Ising chain, with J₁, J₂, J₄, K and h

An infinite chain has spins σ = ±1. The energy is the sum over i of w = J₁σᵢ₋₁σᵢ + J₂σᵢ₋₂σᵢ + J₄σᵢ₋₄σᵢ + Kσᵢ₋₂σᵢ₋₁σᵢ − hσᵢ. Bound the least energy per site, E₀, over all sequences, for (J₁, J₂, J₄, K, h) = (9, −4, 4, 3, 18) and (1, −2, 2, −1, 1).

A sequence is a walk v → v′ on 16 states, the last four symbols, and w(x) is the cost of appending x. For any function u, u(v′) − u(v) telescopes, so E₀ ≥ min [w + u(v′) − u(v)] over all steps. Any cycle's mean cost is an upper bound, and the best u reaches the minimum mean cycle.

For (9, −4, 4, 3, 18), no step is cheaper than appending + to −++−, so E₀ ≥ −9 − 4 − 4 − 3 − 18 = −38. Let fₖ(v) = min [w + fₖ₋₁(v′)], with f₀ = 0, be the least cost of k steps from v.

v | w(+) | w(−) | f₁ | f₂ | f₃ | f₄ | f₅ | f₆
++++ | −6 | 6 | −6 | −24 | −30 | −50 | −62 | −68
+++− | −30 | 30 | −30 | −34 | −56 | −68 | −74 | −100
++−+ | −4 | 4 | −4 | −26 | −38 | −44 | −70 | −74
++−− | −16 | 16 | −16 | −20 | −50 | −62 | −68 | −94
+−++ | −6 | 6 | −6 | −32 | −36 | −58 | −70 | −76
+−+− | −30 | 30 | −30 | −42 | −48 | −74 | −78 | −100
+−−+ | −4 | 4 | −4 | −34 | −46 | −52 | −78 | −82
+−−− | −16 | 16 | −16 | −28 | −42 | −56 | −62 | −86
−+++ | −14 | 14 | −14 | −20 | −38 | −44 | −64 | −76
−++− | −38 | 38 | −38 | −42 | −64 | −76 | −82 | −108
−+−+ | −12 | 12 | −12 | −18 | −44 | −48 | −70 | −82
−+−− | −24 | 24 | −24 | −28 | −58 | −70 | −76 | −102
−−++ | −14 | 14 | −14 | −28 | −34 | −52 | −62 | −78
−−+− | −38 | 38 | −38 | −50 | −56 | −82 | −86 | −108
−−−+ | −12 | 12 | −12 | −26 | −40 | −46 | −70 | −74
−−−− | −24 | 24 | −24 | −36 | −50 | −64 | −70 | −94

Cutting the walk into free pieces of k steps gives E₀ ≥ min fₖ/k = −38, −25, −64/3, −41/2, −86/5, −18. Karp's algorithm finds the cycle (++−+−), which gives E₀ ≤ −14, leaving gaps of 63%, 29%, 19%, 17%, 8.4%, 11%. Gaps are relative to the full range of the energy per site, from the minimum to the maximum mean cycle, 38. Take u = min [fₖ + 14k] over k = 0 to 6. Then no excess Δ = w + u(v′) − u(v) + 14 is negative:

v | u | Δ(+) | Δ(−)
++++ | 0 | 8 | 4
+++− | −16 | 0 | 50
++−+ | 0 | 6 | 0
++−− | −10 | 0 | 38
+−++ | −4 | 12 | 0
+−+− | −18 | 0 | 44
+−−+ | −8 | 18 | 0
+−−− | −2 | 0 | 22
−+++ | 0 | 0 | 12
−++− | −24 | 0 | 66
−+−+ | −2 | 0 | 10
−+−− | −18 | 0 | 54
−−++ | 0 | 0 | 4
−−+− | −26 | 0 | 60
−−−+ | 0 | 2 | 0
−−−− | −10 | 0 | 38

Δ vanishes along +−+− → −+−+ → +−++ → −++− → ++−+ → +−+−, which repeats (++−+−), so E₀ = (J₂ − 3J₁ − 3J₄ − 3K − h)/5 = −14. No other cycle ties. A cheapest fault, …(++−+−) ++−++−+− (++−+−)…, pays 6 on ++−+ → +−++. Now vary J₄ alone. As E₀ is concave, certificates at the crossings and limits (not shown) prove the whole table.

a ground state | E₀ | range
(+−) | J₄ − 13 | J₄ ≤ 7/8
(++−+−) | (−58 − 3J₄)/5 | 7/8 ≤ J₄ ≤ 71/4
(++−+−−+−) | (−9 − 2J₄)/2 | J₄ ≥ 71/4

For (1, −2, 2, −1, 1), no step is cheaper than appending − to ++−+, so E₀ ≥ −1 − 2 − 2 − 1 + 1 = −5.

v | w(+) | w(−) | f₁ | f₂ | f₃ | f₄ | f₅ | f₆ | f₇
++++ | −1 | 1 | −1 | −2 | −5 | −6 | −7 | −12 | −17
+++− | −1 | 1 | −1 | −6 | −7 | −8 | −13 | −18 | −19
++−+ | 5 | −5 | −5 | −6 | −7 | −12 | −17 | −18 | −19
++−− | 1 | −1 | −1 | −4 | −9 | −10 | −11 | −14 | −17
+−++ | −1 | 1 | −1 | −6 | −9 | −10 | −11 | −16 | −21
+−+− | −1 | 1 | −1 | −2 | −7 | −12 | −13 | −14 | −17
+−−+ | 5 | −5 | −5 | −10 | −11 | −12 | −15 | −18 | −23
+−−− | 1 | −1 | −1 | −4 | −5 | −10 | −13 | −14 | −15
−+++ | −5 | 5 | −5 | −6 | −7 | −10 | −11 | −12 | −17
−++− | −5 | 5 | −5 | −10 | −11 | −12 | −17 | −22 | −23
−+−+ | 1 | −1 | −1 | −2 | −5 | −8 | −13 | −14 | −15
−+−− | −3 | 3 | −3 | −8 | −13 | −14 | −15 | −18 | −21
−−++ | −5 | 5 | −5 | −10 | −11 | −12 | −15 | −16 | −17
−−+− | −5 | 5 | −5 | −6 | −7 | −10 | −13 | −18 | −19
−−−+ | 1 | −1 | −1 | −6 | −9 | −10 | −11 | −14 | −19
−−−− | −3 | 3 | −3 | −4 | −9 | −12 | −13 | −14 | −17

So E₀ ≥ min fₖ/k = −5, −5, −13/3, −7/2, −17/5, −11/3, −23/7. Karp's algorithm finds the cycle (+−+−−), which gives E₀ ≤ −13/5, leaving gaps of 36%, 36%, 26%, 14%, 12%, 16%, 10%. Gaps are relative to the full range, 33/5. Take u = min [fₖ + (13/5)k] over k = 0 to 7. Then no excess Δ = w + u(v′) − u(v) + 13/5 is negative:

v | u | Δ(+) | Δ(−)
++++ | 0 | 8/5 | 6/5
+++− | −12/5 | 0 | 24/5
++−+ | −4 | 44/5 | 0
++−− | −6/5 | 0 | 14/5
+−++ | −14/5 | 2 | 0
+−+− | −8/5 | 16/5 | 0
+−−+ | −24/5 | 38/5 | 0
+−−− | 0 | 12/5 | 0
−+++ | −12/5 | 0 | 38/5
−++− | −32/5 | 0 | 64/5
−+−+ | 0 | 4/5 | 0
−+−− | −26/5 | 0 | 54/5
−−++ | −24/5 | 0 | 6
−−+− | −12/5 | 0 | 24/5
−−−+ | −6/5 | 0 | 2/5
−−−− | −8/5 | 0 | 28/5

Δ vanishes along −+−− → +−−+ → −−+− → −+−+ → +−+− → −+−−, which repeats (+−+−−), so E₀ = (J₂ + 3K + h − 3J₁ − 3J₄)/5 = −13/5. No other cycle ties. A cheapest fault, …(+−+−−) +−++−+−− (+−+−−)…, pays 4/5 on −+−+ → +−++. Now vary K alone.

a ground state | E₀ | range
(+) | K | K ≤ −5
(+−+−−) | (3K − 10)/5 | −5 ≤ K ≤ −5/6
(++−+−−+−) | −5/2 | −5/6 ≤ K ≤ 1/6
(++−+−) | (−12 − 3K)/5 | 1/6 ≤ K ≤ 13/3
(++−) | (−2 − 3K)/3 | K ≥ 13/3